Density-matrix bounds for ClBeF as the Be–Cl bond stretches, (8e, 7o)

The model geometry is linear, with these bond lengths in Å: Be–F 1.39; Be–Cl 1.81. From there Be–Cl is set to r = 1.5, 1.81, 2.2, 2.6, 3.1, 3.6 and 4.5 Å, the pieces moving rigidly. At each point H is the Coulomb Hamiltonian of 8 electrons in the 7 natural orbitals of a ¹A₁ CASSCF/def2-SVP solution, with 11 inner orbitals (7 a₁, 2 b₁, 2 b₂) kept full. This finite model is defined by its integrals in double precision, and its lower bounds say nothing about the continuum.

Orbitals at 1.81 Å (C2v labels; main atomic weights; outer means beyond the valence shells):
1 (a₁): σ on F; F 2s 86%, F 2p 10%
2 (b₁), 3 (b₂): F 2pπ
4 (a₁): σ on F; F 2p 85%
5 (a₁): partly outer F pσ
6 (b₁), 7 (b₂): partly outer F pπ

E(r) is H's lowest singlet eigenvalue, in millihartree (mEh) from −573.482 hartree. The correlation energy will mean its depth below the restricted Hartree–Fock solution of H that is reached from Φ, the closed-shell determinant of these orbitals with most weight in that state. How do the lower bounds hold up along this path, and do MP2 or coupled cluster fall below them?

Energy bounds are rounded outwards (lower ones down, upper ones up), and MP2, CCSD and CCSD(T) energies towards E. The bounds' gaps, and the percentages that follow, come from the printed numbers.

⟨H⟩ is linear in the one- and two-electron density matrices (the moments), so its minimum under conditions that every state obeys is a lower bound, here certified in interval arithmetic. The minimizing moments are called the optimum. With annihilators a, occupations n = a†a and their total N, ⟨B†B⟩ ≥ 0 for any linear combination B of monomials aa (D), a†a† (Q) or a†a (G). For aaa (T1) or a†aa (T2), the three-electron terms cancel in ⟨B†B + BB†⟩ ≥ 0. The moments are spin-invariant, and obey the sum rules ⟨X(N − 8)⟩ = ⟨XS_z⟩ = 0 for X = 1 or a†a.

Full CI gives the trial state Ψ (¹A₁), which is numerically exact, so the gaps below are the lower bounds' own slack.
r | natural occupations | weight of Φ | correlation energy | E ≤
1.5 Å | 2.00 1.98 1.98 1.98 0.02 0.02 0.02 | 0.97 | 97.4 | −37.291
1.81 Å | 2.00 1.98 1.98 1.98 0.02 0.02 0.02 | 0.97 | 98.0 | −98.064
2.2 Å | 2.00 1.98 1.98 1.98 0.02 0.02 0.02 | 0.97 | 98.7 | −65.768
2.6 Å | 2.00 1.98 1.98 1.98 0.02 0.02 0.02 | 0.97 | 99.4 | −9.524
3.1 Å | 2.00 1.98 1.98 1.98 0.02 0.02 0.02 | 0.97 | 100 | 53.181
3.6 Å | 2.00 1.98 1.98 1.98 0.02 0.02 0.02 | 0.97 | 101 | 100.305
4.5 Å | 2.00 1.98 1.98 1.98 0.02 0.02 0.02 | 0.97 | 101 | 155.793

Lower bounds, with each gap as a share of the correlation energy:
r | DQ | DQG | DQG+T1 | DQG+T1+T2
1.5 Å | −518 (494%) | −39.290 (2.1%) | −38.902 (1.7%) | −37.484 (0.20%)
1.81 Å | −582 (494%) | −100.10 (2.1%) | −99.702 (1.7%) | −98.262 (0.20%)
2.2 Å | −554 (495%) | −67.83 (2.1%) | −67.433 (1.7%) | −65.970 (0.20%)
2.6 Å | −502 (495%) | −11.62 (2.1%) | −11.215 (1.7%) | −9.731 (0.21%)
3.1 Å | −444 (497%) | 51.05 (2.1%) | 51.458 (1.7%) | 52.968 (0.21%)
3.6 Å | −400 (495%) | 98.14 (2.1%) | 98.558 (1.7%) | 100.088 (0.21%)
4.5 Å | −348 (499%) | 153.60 (2.2%) | 154.025 (1.8%) | 155.572 (0.22%)
mean seconds | 0.05 | 0.09 | 0.2 | 0.9

Next is the DQG optimum, uncertified. An eigenvalue is the least value of a condition's mean square over B with coefficients of norm 1 (– if above −10⁻⁵).
r | DQG gap | largest difference from Ψ's occupations | T1 eigenvalue | T2 eigenvalue | gap closed by T1
1.5 Å | 1.999 | 0.0009 | −0.00038 | −0.00056 | 19%
1.81 Å | 2.036 | 0.0010 | −0.00039 | −0.00056 | 20%
2.2 Å | 2.062 | 0.0010 | −0.00039 | −0.00056 | 19%
2.6 Å | 2.096 | 0.0010 | −0.00040 | −0.00057 | 19%
3.1 Å | 2.131 | 0.0010 | −0.00041 | −0.00057 | 19%
3.6 Å | 2.165 | 0.0011 | −0.00041 | −0.00057 | 19%
4.5 Å | 2.193 | 0.0011 | −0.00042 | −0.00057 | 19%

At 1.81 Å, Ψ has the leading weights |2222000⟩ 0.972, |2112011⟩ 0.0057, |2121110⟩ 0.0054 (digits are occupations of that point's natural orbitals, in order). The DQG optimum violates T2, for example on orbitals 1 [σ on F] and 6 [partly outer F pπ]. For B = a†₁↓a₆↑a₁↑ (braces are anticommutators), {B†, B} = n₁↑(1−n₁↓)n₆↑ + (1−n₁↑)n₁↓(1−n₆↑) = n₁↓ − n₁↑n₁↓ + n₁↑n₆↑ − n₁↓n₆↑ has the mean 0.00004 in Ψ, but −0.00009 in that optimum. Alone, this inequality gives E ≥ −100.048, closing 2.6% of the gap.

That optimum also violates T1, for example on orbitals 2 [F 2pπ], 4 [σ on F] and 6 [partly outer F pπ]. Take B₁ = a₆↑a₄↓a₄↑ and B₂ = a₆↑a₂↓a₂↑.
rounded mean of | Ψ | DQG
{B₁†, B₁} = n₄↑n₄↓n₆↑ + (1−n₄↑)(1−n₄↓)(1−n₆↑) = 1 − n₄↑ − n₄↓ − n₆↑ + n₄↑n₄↓ + n₄↑n₆↑ + n₄↓n₆↑ | 0.01004 | 0.01016
{B₂†, B₂} = n₂↑n₂↓n₆↑ + (1−n₂↑)(1−n₂↓)(1−n₆↑) | 0.00031 | 0.00002
{B₁†, B₂} = [n₆↑ + (1−n₆↑)]a†₄↑a†₄↓a₂↓a₂↑ = a†₄↑a†₄↓a₂↓a₂↑ | 0.00105 | 0.00106
In the last column the cross term's size exceeds the Cauchy–Schwarz limit √(0.01016×0.00002) = 0.00045. For B = B₁ − 7B₂, ⟨B†B + BB†⟩ = 0.01016 + 49×0.00002 − 14×0.00106 = −0.00370, against 0.01053 in Ψ. Alone, this 2×2 block gains next to nothing.

At 4.5 Å, where the DQG gap is largest in mEh, Ψ has the leading weights |2222000⟩ 0.970, |2211011⟩ 0.0061, |2112110⟩ 0.0058. The DQG optimum violates T1, for example on orbitals 1 [F 2sσ], 3, 4 [F 2pπ] and 6, 7 [partly outer F pπ]. Take B₁ = a₄↑a₃↑a₁↑ and B₂ = a₇↑a₆↑a₁↑.
rounded mean of | Ψ | DQG
{B₁†, B₁} = n₁↑n₃↑n₄↑ + (1−n₁↑)(1−n₃↑)(1−n₄↑) = 1 − n₁↑ − n₃↑ − n₄↑ + n₁↑n₃↑ + n₁↑n₄↑ + n₃↑n₄↑ | 0.98095 | 0.98035
{B₂†, B₂} = n₁↑n₆↑n₇↑ + (1−n₁↑)(1−n₆↑)(1−n₇↑) | 0.00139 | 0.00111
{B₁†, B₂} = [n₁↑ + (1−n₁↑)]a†₃↑a†₄↑a₇↑a₆↑ = a†₃↑a†₄↑a₇↑a₆↑ | −0.03408 | −0.03494
In the last column the cross term's size exceeds the Cauchy–Schwarz limit √(0.98035×0.00111) = 0.03299. For B = B₁ + 24B₂, ⟨B†B + BB†⟩ = 0.98035 + 576×0.00111 − 48×0.03494 = −0.05741, against 0.14575 in Ψ. Alone, this 2×2 block gains next to nothing.

MP2, CCSD (iterated from the CISD amplitudes) and CCSD(T) are floating-point values for the same H, on the restricted Hartree–Fock solution that Φ relaxes to.
r | HOMO–LUMO gap (hartree) | MP2 | CCSD | CCSD(T)
1.5 Å | 1.70 | −36.30 | −36.57 | −36.97
1.81 Å | 1.69 | −97.23 | −97.32 | −97.74
2.2 Å | 1.67 | −65.09 | −64.99 | −65.44
2.6 Å | 1.66 | −9.00 | −8.72 | −9.19
3.1 Å | 1.65 | 53.54 | 54.02 | 53.52
3.6 Å | 1.64 | 100.56 | 101.17 | 100.65
4.5 Å | 1.64 | 155.924 | 156.69 | 156.14
All the values shown lie above the upper bounds, and so above E.

One point's lower bound and another's upper bound enclose E(4.5 Å) − E(1.81 Å), which the trial energies put at 253.857.
conditions | at least | at most | width over that
DQG | 153.60 − (−98.064) = 251.664 | 155.793 − (−100.10) = 255.893 | 1.7%
DQG+T1 | 154.025 − (−98.064) = 252.089 | 155.793 − (−99.702) = 255.495 | 1.3%
DQG+T1+T2 | 155.572 − (−98.064) = 253.636 | 155.793 − (−98.262) = 254.055 | 0.17%
DQG proves that 1.81 Å is the lowest of these points in this orbital space, whereas DQ cannot rule out 1.5 Å, 2.2 Å, 2.6 Å, 3.1 Å, 3.6 Å or 4.5 Å.